Checking a proposed bound for nine Pauli strings on three qubits

Each site has a spin ½ with Pauli matrices X, Y, Z, and a string is a product of these. A bound on the lowest eigenvalue E₀ is claimed by adding the numbered lines. Is the proof sound, and is the claim true?
  (a) H = 4X₁X₂ − 3Z₁Z₂ + 4Y₁Z₃ + 3X₂X₃ + 2Z₂X₃ + 3X₂Z₃ − Y₂Y₃ + Z₁X₂Z₃ − 3Y₁X₂Z₃
    (1) 2Z₂X₃ + 3X₂Z₃ − Y₂Y₃ ≥ −4, as the strings commute, and their product keeps the three terms from all being negative
    (2) 4X₁X₂ − 3Y₁X₂Z₃ ≥ −5, as these anticommute
    (3) −3Z₁Z₂ + 3X₂X₃ + 4Y₁Z₃ + Z₁X₂Z₃ ≥ −√35, as these anticommute
    Claim: E₀ ≥ −9 − √35
  (b) H = X₁X₂ + Z₁Z₂ + Y₁Z₃ + X₂X₃ + Z₂X₃ + X₂Z₃ − Y₂Y₃ + Z₁X₂Z₃ − Y₁X₂Z₃
    (1) X₁X₂ + Y₁Z₃ − Y₂Y₃ ≥ −√3, as these anticommute
    (2) Z₁Z₂ + X₂Z₃ ≥ −√2, as these anticommute
    (3) X₂X₃ + Z₁X₂Z₃ − Y₁X₂Z₃ ≥ −√3, as these anticommute
    (4) Z₂X₃ ≥ −1
    Claim: E₀ ≥ −1 − √2 − 2√3
  (c) H = −3X₁X₂ − Z₁Z₂ − 2Y₁Z₃ + 2X₂X₃ − Z₂X₃ + 2X₂Z₃ + 2Y₂Y₃ + 2Z₁X₂Z₃ + 3Y₁X₂Z₃
    (1) −3X₁X₂ − 2Y₁Z₃ + 2Y₂Y₃ ≥ −3, as when one string is ±1 the rest have mean 0
    (2) −Z₁Z₂ + 2X₂Z₃ ≥ −2, as when one string is ±1 the rest have mean 0
    (3) 2X₂X₃ + 2Z₁X₂Z₃ + 3Y₁X₂Z₃ ≥ −√17, as these anticommute
    (4) −Z₂X₃ ≥ −1
    Claim: E₀ ≥ −6 − √17

Proved bounds are rounded outwards (lower ones down, upper ones up). Percentages come from the rounded numbers as printed.

(a) Line by line:
(1) (Z₂X₃)(X₂Z₃) = Y₂Y₃, so when the first two terms are negative the third is negative too. The least value is −6, not −4.
(2) (4X₁X₂ − 3Y₁X₂Z₃)² = 25, so the minimum is −5.
(3) (−3Z₁Z₂ + 3X₂X₃ + 4Y₁Z₃ + Z₁X₂Z₃)² = 35, so the minimum is −√35.
The left sides add up to H. With line (1) corrected, the argument proves only E₀ ≥ −6 − 5 − √35 = −11 − √35 ≥ −16.9161, against the claimed −9 − √35 ≈ −14.9161.

For an upper bound, take the state (unnormalized, with Z = 1 on ↑):
  7|↑↑↑⟩ + (−2 − 2i)|↑↑↓⟩ − 4|↑↓↑⟩ − 2|↑↓↓⟩ + (1 − 4i)|↓↑↑⟩ + |↓↑↓⟩ + (−3 + 5i)|↓↓↑⟩ + (−1 + 3i)|↓↓↓⟩ on sites 1, 2 and 3, with ⟨X₁X₂⟩ = −62/139, ⟨Y₁Z₃⟩ = −88/139, ⟨Z₁Z₂⟩ = 63/139, ⟨X₂X₃⟩ = −44/139, ⟨X₂Z₃⟩ = −108/139, ⟨Y₂Y₃⟩ = 64/139, ⟨Z₂X₃⟩ = −78/139, ⟨Y₁X₂Z₃⟩ = 118/139, ⟨Z₁X₂Z₃⟩ = −20/139
This gives ⟨H⟩ = 4·(−62/139) − 3·(63/139) + 4·(−88/139) + 3·(−44/139) + 2·(−78/139) + 3·(−108/139) − 64/139 − 20/139 − 3·(118/139) = −1839/139 ≤ −13.2302. That does not contradict the claim.

On any set of mutually anticommuting strings P, Σ⟨P⟩² ≤ 1, because the operator Σ⟨P⟩P has the mean Σ⟨P⟩² and squares to that same number. These inequalities can be added with weights. The weighted sets
  4 × {X₁X₂, Y₁Z₃, Z₂X₃}
  5 × {Z₁Z₂, X₂X₃, X₂Z₃}
  1 × {Z₁Z₂, Y₁Z₃, X₂X₃, Z₁X₂Z₃}
  3 × {X₁X₂, Z₁X₂Z₃, Y₁X₂Z₃}
  1 × {X₂X₃, Z₁X₂Z₃, Y₁X₂Z₃}
  1 × {X₁X₂, Y₁Z₃, Y₂Y₃}
  1 × {Z₁Z₂, Y₁Z₃, Y₂Y₃}
add up to 8⟨X₁X₂⟩² + 7⟨Z₁Z₂⟩² + 7⟨Y₁Z₃⟩² + 7⟨X₂X₃⟩² + 4⟨Z₂X₃⟩² + 5⟨X₂Z₃⟩² + 2⟨Y₂Y₃⟩² + 5⟨Z₁X₂Z₃⟩² + 4⟨Y₁X₂Z₃⟩² ≤ 16. By Cauchy–Schwarz, with each squared coupling divided by its coefficient in that sum,
  ⟨H⟩² ≤ 16·(16/8 + 9/7 + 16/7 + 9/7 + 4/4 + 9/5 + 1/2 + 1/5 + 9/4) = 1412/7,
so E₀ ≥ −14.2027. The claim is true, though its proof was not sound.

Hence −14.2027 ≤ E₀ ≤ −13.2302, a gap of 7.4% of the trial energy's depth below the spectrum's mean (at 0). Numerically (uncertified) E₀ ≈ −13.2916, so the lower bound has 94% of the slack.

(b) Line by line:
(1) (X₁X₂ + Y₁Z₃ − Y₂Y₃)² = 3, so the minimum is −√3.
(2) (Z₁Z₂ + X₂Z₃)² = 2, so the minimum is −√2.
(3) (X₂X₃ + Z₁X₂Z₃ − Y₁X₂Z₃)² = 3, so the minimum is −√3.
(4) (Z₂X₃)² = 1, so the minimum is −1.
The left sides add up to H. So the proof is sound, and E₀ ≥ −1 − √2 − 2√3 ≥ −5.8784.

For an upper bound, take the state:
  6|↑↑↑⟩ − 3|↑↑↓⟩ + (−6 + i)|↑↓↑⟩ − 6|↑↓↓⟩ + (1 − 4i)|↓↑↑⟩ + (1 + 2i)|↓↑↓⟩ + (−1 + 2i)|↓↓↑⟩ + i|↓↓↓⟩ on sites 1, 2 and 3, with ⟨X₁X₂⟩ = ⟨Z₁Z₂⟩ = −22/73, ⟨Y₁Z₃⟩ = −23/73, ⟨X₂X₃⟩ = −19/73, ⟨X₂Z₃⟩ = −65/73, ⟨Y₂Y₃⟩ = 61/73, ⟨Z₂X₃⟩ = −63/73, ⟨Y₁X₂Z₃⟩ = 50/73, ⟨Z₁X₂Z₃⟩ = −43/73
This gives ⟨H⟩ = −22/73 − 22/73 − 23/73 − 19/73 − 63/73 − 65/73 − 61/73 − 43/73 − 50/73 = −368/73 ≤ −5.0410.

Hence −5.8784 ≤ E₀ ≤ −5.0410, a gap of 17% of the trial energy's depth below the spectrum's mean (at 0). Numerically E₀ ≈ −5.0713, so the lower bound has 96% of the slack.

(c) Line by line:
(1) (−3X₁X₂ − 2Y₁Z₃ + 2Y₂Y₃)² = 17, so the minimum is −√17, not −3. It is reached where no one string is ±1.
(2) (−Z₁Z₂ + 2X₂Z₃)² = 5, so the minimum is −√5, not −2. It is reached where no one string is ±1.
(3) (2X₂X₃ + 2Z₁X₂Z₃ + 3Y₁X₂Z₃)² = 17, so the minimum is −√17.
(4) (−Z₂X₃)² = 1, so the minimum is −1.
The left sides add up to H. With lines (1) and (2) corrected, the argument proves only E₀ ≥ −√17 − √5 − √17 − 1 = −1 − √5 − 2√17 ≥ −11.4823, against the claimed −6 − √17 ≈ −10.1231.

For an upper bound, take the state:
  (7 − i)|↑↑↑⟩ + 6|↑↑↓⟩ − 7|↑↓↑⟩ + (3 + i)|↑↓↓⟩ + (−2 + 3i)|↓↑↑⟩ + 2i|↓↑↓⟩ + (2 − 5i)|↓↓↑⟩ + (2 + 2i)|↓↓↓⟩ on sites 1, 2 and 3, with ⟨X₁X₂⟩ = 94/199, ⟨Y₁Z₃⟩ = 76/199, ⟨Z₁Z₂⟩ = 47/199, ⟨X₂X₃⟩ = −60/199, ⟨X₂Z₃⟩ = −180/199, ⟨Y₂Y₃⟩ = −148/199, ⟨Z₂X₃⟩ = 150/199, ⟨Y₁X₂Z₃⟩ = −144/199, ⟨Z₁X₂Z₃⟩ = −88/199
This gives ⟨H⟩ = −3·(94/199) − 47/199 − 2·(76/199) + 2·(−60/199) − 150/199 + 2·(−180/199) + 2·(−148/199) + 2·(−88/199) + 3·(−144/199) = −2015/199 ≤ −10.1256. That is below the claimed bound, so the claim is false.

Hence −11.4823 ≤ E₀ ≤ −10.1256, a gap of 13% of the trial energy's depth below the spectrum's mean (at 0). Numerically E₀ ≈ −10.1620, so the lower bound has 97% of the slack.